A moment bootstrap for the Hubbard model on the square lattice with diagonal bonds at n = 1/2

Spin-½ electrons move on an infinite two-dimensional lattice. The bond vectors, in the lattice basis, are of two types:
  α (sides): (1,0), (0,1), with t = 1
  β (diagonals): (1,1), (1,−1), with t = −0.3
Each site has eight bonds.

  H = −Σ_bonds t T_ij + Σ_sites U d_i,

with T_ij = Σ_σ (c†_iσ c_jσ + h.c.), n_i = n_i↑ + n_i↓ and d_i = n_i↑ n_i↓. Here U = 16. There are n = 1/2 electrons per site, and e is the ground-state energy per site. Which families of operators raise the lower bound on e most?

Bounds on e are rounded outwards (lower ones down, upper ones up), and a tiny safety margin can shift even round values. Gaps and percentages come from the rounded bounds.

For any operators O_a, the matrix ⟨O_a† O_b⟩ is positive semidefinite. The expectation values (moments) of a ground state averaged over the symmetries of H obey this. So the least energy of all symmetric moments that do, and that have the given density, is a lower bound, which a sum of squares certifies. Sites are named by position, so 10 is the site at (1,0). The equation of motion
  [c↑(11), H] = 0.3 [c↑(00) + c↑(02) + c↑(20) + c↑(22)] − [c↑(01) + c↑(10) + c↑(12) + c↑(21)] + 16 n↓(11) c↑(11)
suggests which O to try.

Positive density matrices on single bonds, kept throughout, give e ≥ −2.6001. At that optimum the amplitudes g = ⟨c†_i↑ c_j↑⟩ around a site have Σg² = 8 × 0.250² ≈ 0.500, above Pauli's limit ⟨n↑⟩(1 − ⟨n↑⟩) = 0.250 × 0.750 ≈ 0.188. Operators are taken from windows: those of radius 0 to 3, counted in bonds, around the sites 00 01 10 11 hold 4, 16, 36 and 64 sites. Taking as O every c_i and c†_i in the largest window gives −1.1008. That optimum has Σg² = 4 × 0.165² + 4 × 0.092² ≈ 0.143. The site is empty, spin up, spin down or doubly occupied with probabilities 0.500, 0.250, 0.250 and 0, for which Cauchy–Schwarz allows 0.250(√0.500 + √0)² ≈ 0.125, so no state has these moments. Adding b_iσ = (2n_i,−σ − 1)c_iσ gives −1.0157. With windows of radius 0, 1, 2 and 3 this bound is −1.2210, −1.0613, −1.0262 and −1.0157.

Upper bounds come from trial states. Uncorrelated sites, filled at random so as to minimize just the on-site terms, have energy 0. A Hartree–Fock state (local spins up to 0.25, a net spin of 0.25 per site) gives e ≤ −0.8310. Separate strips holding 3/4 of the bonds, in matrix-product states of bond dimension 50, give e ≤ −0.7756. A gap is the distance from a lower bound to −0.8310, relative to the energy 0.8310 gained over the uncorrelated sites.

Each round now tries every remaining family and keeps the best. One-site operators fill the window of radius 1, and the others that of radius 0, which has 6 bonds. Here a pair i, j is a bond; a triple i, j, k is any three connected sites; ñ_i = n_i − 1; S is the spin. Adjoints and all spin components are included. The 4-site ρ is the density matrix of the sites 00 01 10 11. A ground state also has ⟨[H, O]⟩ = 0, which is tried for number-conserving O of low degree whose equation needs no new moments. Each entry is the rise of the rounded lower bound, in percent of the distance 0.1847 from −1.0157 to the upper bound, and 0 stands for anything under 0.05.
family | new moments at first | round 1 | round 2 | round 3 | round 4 | round 5 | round 6
{n_i, n_i², S_i, c†_i c_j} | 63 | 0.1 | 0.1 | 0.1 | 0 | 0 | 0
{c_i c_i, c_i c_j} | 24 | 0 | 0 | 0 | 0 | 0 | 0
ñ_i c_j | 147 | 3.6 | 1.9 | 1.4 | 1.7 | kept | kept
S_i c_j | 149 | 11.3 | kept | kept | kept | kept | kept
c†_i c_j c_j | 151 | 0.4 | 0.9 | 0.1 | 0.4 | 0.6 | kept
S_i S_j | 4 | 0 | 0 | 0 | 0 | 0 | 0
{c†_i b_j, b†_i b_j} | 41 | 0.1 | 0 | 0 | 0 | 0 | 0
S_i b_j | 149 | 9.3 | 3.1 | kept | kept | kept | kept
c†_i c_j c_k | 389 | 1.0 | 2.2 | 1.6 | kept | kept | kept
4-site ρ | 157 | 0.3 | 0.9 | 1.0 | 0.9 | 0.5 | 0.3
⟨[H, O]⟩ = 0 | 0 | no equations | no equations | no equations | 0.3 | 0.2 | 1.1
Once S_i c_j is in, the gain from c†_i c_j c_k grows from 1.0% to 2.2%. Once c†_i c_j c_j is in, the gain from ⟨[H, O]⟩ = 0 grows from 0.2% to 1.1%.

In the ladder each row adds to those above it. The last columns are some uncertified means at one optimum. Sums and limits use their unrounded values.
added | moments | largest matrix | seconds for this solve alone | lower bound | gap | T_ij on α | T_ij on β | S_i·S_j on α | S_i·S_j on β | Σg² | its Cauchy–Schwarz limit
bonds only | 18 | 4 | <0.1 | −2.6001 | 213% | 1.000 | −1.000 | 0.000 | 0.000 | 0.500 | 0.125
c_i | 51 | 64 | 0.1 | −1.1008 | 32% | 0.661 | 0.369 | −0.031 | −0.057 | 0.143 | 0.125
b_i | 117 | 128 | 0.6 | −1.0157 | 22% | 0.572 | 0.202 | −0.167 | −0.202 | 0.092 | 0.132
S_i c_j | 266 | 140 | 1 | −0.9949 | 20% | 0.555 | 0.178 | −0.015 | −0.073 | 0.085 | 0.133
S_i b_j | 413 | 152 | 1 | −0.9892 | 19% | 0.549 | 0.166 | −0.010 | −0.058 | 0.082 | 0.134
c†_i c_j c_k | 810 | 176 | 3 | −0.9863 | 19% | 0.550 | 0.172 | −0.009 | −0.043 | 0.083 | 0.134
ñ_i c_j | 952 | 188 | 4 | −0.9832 | 18% | 0.548 | 0.170 | −0.010 | −0.048 | 0.082 | 0.134
c†_i c_j c_j | 1094 | 200 | 8 | −0.9821 | 18% | 0.547 | 0.169 | −0.010 | −0.047 | 0.082 | 0.134
⟨[H, O]⟩ = 0 | 1094 | 200 | 7 | −0.9800 | 18% | 0.549 | 0.173 | −0.008 | −0.045 | 0.083 | 0.136
all the others at once | 1291 | 200 | 10 | −0.9793 | 18% | 0.549 | 0.172 | −0.008 | −0.046 | 0.083 | 0.136
A spin with eight neighbours has Σ_j S_i·S_j ≥ −2.5. In the row 'b_i', a site holds a spin with probability 0.499, which allows −1.248, yet the sum is −1.477. The later rows respect this to 0.01.

From the bound −0.9800 after round 6, leaving out c_i costs 0.0780; b_i costs 0.0342; S_i c_j costs 0.0095; ñ_i c_j costs 0.0049; c†_i c_j c_k costs 0.0049; S_i b_j costs 0.0034; c†_i c_j c_j costs 0.0028; ⟨[H, O]⟩ = 0 costs 0.0021.

The gap 0.1483 of the best bound splits among the terms of H by the difference of their uncertified means:
term | coefficient per site | mean in the bound | in the best trial state | part of the gap
d_i | 16 | 0.0009 | 0.0000 | −0.0144
T_ij on α bonds | −2 | 0.5485 | 0.3976 | 0.3018
T_ij on β bonds | 0.6 | 0.1720 | −0.0598 | −0.1391

Result: −0.9793 ≤ e ≤ −0.8310, a gap of 18%.